Borromean windows of AAABC and its parts, in soft-core wells

Particles move in the three-dimensional continuum at zero total momentum, with H = Σkᵢpᵢ² + gΣxᵢⱼ v(rᵢⱼ), p = −i∇ and v(r) = exp(−(r/0.5)²) − exp(−r²). Here k = ħ²/2m is 1 for A, 1/2 for B and 1 for C, and x is 0 for AA, 1 for AB, 1.1 for AC and 0.5 for BC. Like particles are bosons. For AAB, AAC, ABC, AAAB, AAAC, AABC and AAABC, numbered as written, bound the critical g above which H has negative spectrum. Which can be bound while none of their parts is?

Bounds are rounded outwards (lower ones down, upper ones up), which can only narrow a proved window. The table's ratios come from the printed bounds, and are also rounded outwards.

Counting nodes at zero energy shows that p² + gv first binds at g₀ ∈ [3.3324, 3.3325]. So a pair binds at g₀(kᵢ + kⱼ)/x, which is in [4.998, 4.999] for AB, [6.058, 6.060] for AC and [9.997, 9.998] for BC.
If the kinetic energy T is at least Σaᵢⱼpᵢⱼ², with each pᵢⱼ conjugate to rᵢⱼ, then H ≥ 0 for g ≤ g₀ min(a/x). The naive shares (kᵢ + kⱼ)/(number of bodies − 1) drop each pair's overall motion, and Hall and Post's (kᵢ + kⱼ)(mᵢ + mⱼ)/Σm do not. Better still, take a simplex with squared edges Dᵢⱼ, put (Dⱼₗ − Dᵢₗ)/2Dᵢⱼ of each spectator's pₗ into pᵢⱼ, match T whenever pᵢ = −pⱼ and the rest vanish, and tune D until a is nearly proportional to x. Shares and their equations are exact rationals, used unrounded, and decimals of a/x are rounded down. In the other direction, a trial state has negative energy above g = ⟨T⟩/⟨−Σxv⟩.

AAB. For AB, the naive a/x = 3/4 gives 2.499, and Hall and Post's 9/8 gives 3.748. Edges D₁₂ = 43 and D₁₃ = 26 give p₁₂ = (p₁ − p₂)/2 and p₁₃ = (p₁ − p₃)/2 − (17/52)p₂. Matching needs
a₁₂ + 1.3676 a₁₃ ≈ 2
(1/4) a₁₂ + 1.0300 a₁₃ ≈ 1.5
so T ≈ 0.01236 p₁₂² + 1.453 (p₁₃² + p₂₃²). Now a/x ≥ 1.453, and nothing binds up to 4.841. A Gaussian with ⟨r²⟩ ≈ (6.09, 3.67) has ⟨T⟩ ≤ 1.785 and ⟨Σxv⟩ ≤ −0.2557, so its energy is negative from g = 6.981.

AAC. For AC, the naive a/x = 10/11 gives 3.029, and Hall and Post's 40/33 gives 4.039. Edges D₁₂ = 38 and D₁₃ = 26 give p₁₂ = (p₁ − p₂)/2 and p₁₃ = (p₁ − p₃)/2 − (3/13)p₂. Matching needs
a₁₂ + (361/338) a₁₃ = 2
(1/4) a₁₂ + (725/676) a₁₃ = 2
so T = (4/363) p₁₂² + (676/363) (p₁₃² + p₂₃²). Now a/x ≥ 1.692, and nothing binds up to 5.638. A Gaussian with ⟨r²⟩ ≈ (5.38, 3.67) has ⟨T⟩ ≤ 2.286 and ⟨Σxv⟩ ≤ −0.2813, so its energy is negative from g = 8.127.

ABC. For AB, AC and BC, the naive a/x = (3/4, 10/11, 3/2) gives 2.499, and Hall and Post's (9/8, 10/11, 9/4) gives 3.029. Edges D₁₂ = 25, D₁₃ = 37 and D₂₃ = 36 give p₁₂ = (p₁ − p₂)/2 − (1/50)p₃, p₁₃ = (p₁ − p₃)/2 + (11/74)p₂ and p₂₃ = (p₂ − p₃)/2 + (1/6)p₁. Matching needs
a₁₂ + 0.1234 a₁₃ + (1/9) a₂₃ ≈ 1.5
0.2704 a₁₂ + a₁₃ + (4/9) a₂₃ = 2
0.2304 a₁₂ + 0.4207 a₁₃ + a₂₃ ≈ 1.5
so T ≈ 1.260 p₁₂² + 1.380 p₁₃² + 0.6293 p₂₃². Now a/x ≥ (1.259, 1.254, 1.258), and nothing binds up to 4.178. A Gaussian with ⟨r²⟩ ≈ (3.19, 4.16, 4.15) has ⟨T⟩ ≤ 1.979 and ⟨Σxv⟩ ≤ −0.3271, so its energy is negative from g = 6.051.

AAAB. For AB, the naive a/x = 1/2 gives 1.666, and Hall and Post's 9/10 gives 2.999. Edges D₁₂ = 67 and D₁₄ = 40 give p₁₂ = (p₁ − p₂)/2 and p₁₄ = (p₁ − p₄)/2 − (27/80)(p₂ + p₃). Matching needs
(3/2) a₁₂ + 1.4028 a₁₄ ≈ 2
(1/2) a₁₂ + 1.0528 a₁₄ ≈ 1.5
so T ≈ 0.001602 (p₁₂² + p₁₃² + p₂₃²) + 1.424 (p₁₄² + p₂₄² + p₃₄²). Now a/x ≥ 1.423, and nothing binds up to 4.742. A Gaussian with ⟨r²⟩ ≈ (6.16, 3.67) has ⟨T⟩ ≤ 2.618 and ⟨Σxv⟩ ≤ −0.3836, so its energy is negative from g = 6.825.

AAAC. For AC, the naive a/x = 20/33 gives 2.019, and Hall and Post's 10/11 gives 3.029. Edges D₁₂ = 136 and D₁₄ = 91 give p₁₂ = (p₁ − p₂)/2 and p₁₄ = (p₁ − p₄)/2 − (45/182)(p₂ + p₃). Matching needs
(3/2) a₁₂ + 1.1168 a₁₄ ≈ 2
(1/2) a₁₂ + 1.1278 a₁₄ ≈ 2
so T ≈ 0.01939 (p₁₂² + p₁₃² + p₂₃²) + 1.765 (p₁₄² + p₂₄² + p₃₄²). Now a/x ≥ 1.604, and nothing binds up to 5.345. A Gaussian with ⟨r²⟩ ≈ (5.51, 3.67) has ⟨T⟩ ≤ 3.266 and ⟨Σxv⟩ ≤ −0.4220, so its energy is negative from g = 7.740.

AABC. For AB, AC and BC, the naive a/x = (1/2, 20/33, 1) gives 1.666, and Hall and Post's (9/10, 8/11, 9/5) gives 2.423. Edges D₁₂ = 98, D₁₃ = 66, D₁₄ = 83 and D₃₄ = 69 give p₁₂ = (p₁ − p₂)/2, p₁₃ = (p₁ − p₃)/2 − (8/33)p₂ − (7/66)p₄, p₁₄ = (p₁ − p₄)/2 − (15/166)p₂ + (3/166)p₃ and p₃₄ = (p₃ − p₄)/2 + (17/138)(p₁ + p₂). Matching needs
a₁₂ + 1.1024 a₁₃ + 0.6971 a₁₄ ≈ 2
(1/4) a₁₂ + 1.0663 a₁₃ + 0.2440 a₁₄ + 0.1420 a₃₄ ≈ 1.5
(1/4) a₁₂ + 0.3859 a₁₃ + 1.1678 a₁₄ + 0.3884 a₃₄ ≈ 2
0.3104 a₁₃ + 0.5368 a₁₄ + a₃₄ ≈ 1.5
so T ≈ 0.002493 p₁₂² + 1.064 (p₁₃² + p₂₃²) + 1.183 (p₁₄² + p₂₄²) + 0.5349 p₃₄². Now a/x ≥ (1.064, 1.075, 1.069), and nothing binds up to 3.545. A Gaussian with ⟨r²⟩ ≈ (4.95, 3.38, 4.12, 3.47) has ⟨T⟩ ≤ 3.058 and ⟨Σxv⟩ ≤ −0.5958, so its energy is negative from g = 5.133.

AAABC. For AB, AC and BC, the naive a/x = (3/8, 5/11, 3/4) gives 1.249, and Hall and Post's (3/4, 20/33, 3/2) gives 2.019. Edges D₁₂ = 96, D₁₄ = 63, D₁₅ = 76 and D₄₅ = 56 give p₁₂ = (p₁ − p₂)/2, p₁₄ = (p₁ − p₄)/2 − (11/42)(p₂ + p₃) − (10/63)p₅, p₁₅ = (p₁ − p₅)/2 − (5/38)(p₂ + p₃) − (7/152)p₄ and p₄₅ = (p₄ − p₅)/2 + (13/112)(p₁ + p₂ + p₃). Matching needs
(3/2) a₁₂ + 1.1610 a₁₄ + 0.7978 a₁₅ ≈ 2
(1/2) a₁₂ + 1.1134 a₁₄ + 0.3128 a₁₅ + 0.1474 a₄₅ ≈ 1.5
(1/2) a₁₂ + 0.4552 a₁₄ + 1.2715 a₁₅ + 0.3795 a₄₅ ≈ 2
0.3494 a₁₄ + 0.6182 a₁₅ + a₄₅ ≈ 1.5
so T ≈ 0.006212 (p₁₂² + p₁₃² + p₂₃²) + 0.9775 (p₁₄² + p₂₄² + p₃₄²) + 1.073 (p₁₅² + p₂₅² + p₃₅²) + 0.4953 p₄₅². Now a/x ≥ (0.9775, 0.9751, 0.9906), and nothing binds up to 3.249. A Gaussian with ⟨r²⟩ ≈ (5.22, 3.46, 4.09, 3.07) has ⟨T⟩ ≤ 4.051 and ⟨Σxv⟩ ≤ −0.8618, so its energy is negative from g = 4.701.

Sums of correlated Gaussians (their number and time in brackets) give upper bounds. The last column is the critical g relative to the g at which one of the cluster's pairs first binds, so it is at most 1.
cluster | critical g ≥ | ≤, small basis | ≤, large basis | ratio
AAB | 4.841 | 5.070 (8, 0.1 s) | 4.999 (32, 0.6 s) | [0.968, 1.000]
AAC | 5.638 | 6.078 (8, 0.1 s) | 6.015 (32, 0.6 s) | [0.930, 0.993]
ABC | 4.178 | 4.973 (8, 0.08 s) | 4.905 (32, 0.4 s) | [0.835, 0.982]
AAAB | 4.742 | 5.077 (6, 0.1 s) | 4.995 (28, 1.8 s) | [0.948, 1.000]
AAAC | 5.345 | 6.019 (6, 0.2 s) | 5.931 (28, 2.3 s) | [0.882, 0.980]
AABC | 3.545 | 4.397 (10, 0.2 s) | 4.367 (48, 2.7 s) | [0.709, 0.874]
AAABC | 3.249 | 4.104 (6, 0.3 s) | 4.063 (28, 5.0 s) | [0.649, 0.813]
For AAB no window below the pair's 4.998 is proved. AAC is bound with no bound part for 6.015 < g ≤ 6.058. ABC is bound with no bound part for 4.905 < g ≤ 4.998. AAAB has negative spectrum before any pair does, but AAB is only excluded up to 4.841, so which of them binds first is undecided. AAAC has negative spectrum before any pair does, but AAC is only excluded up to 5.638, so which of them binds first is undecided. AABC has negative spectrum before any pair does, but ABC is only excluded up to 4.178, so which of them binds first is undecided. AAABC has negative spectrum before any pair does, but AABC is only excluded up to 3.545, so which of them binds first is undecided.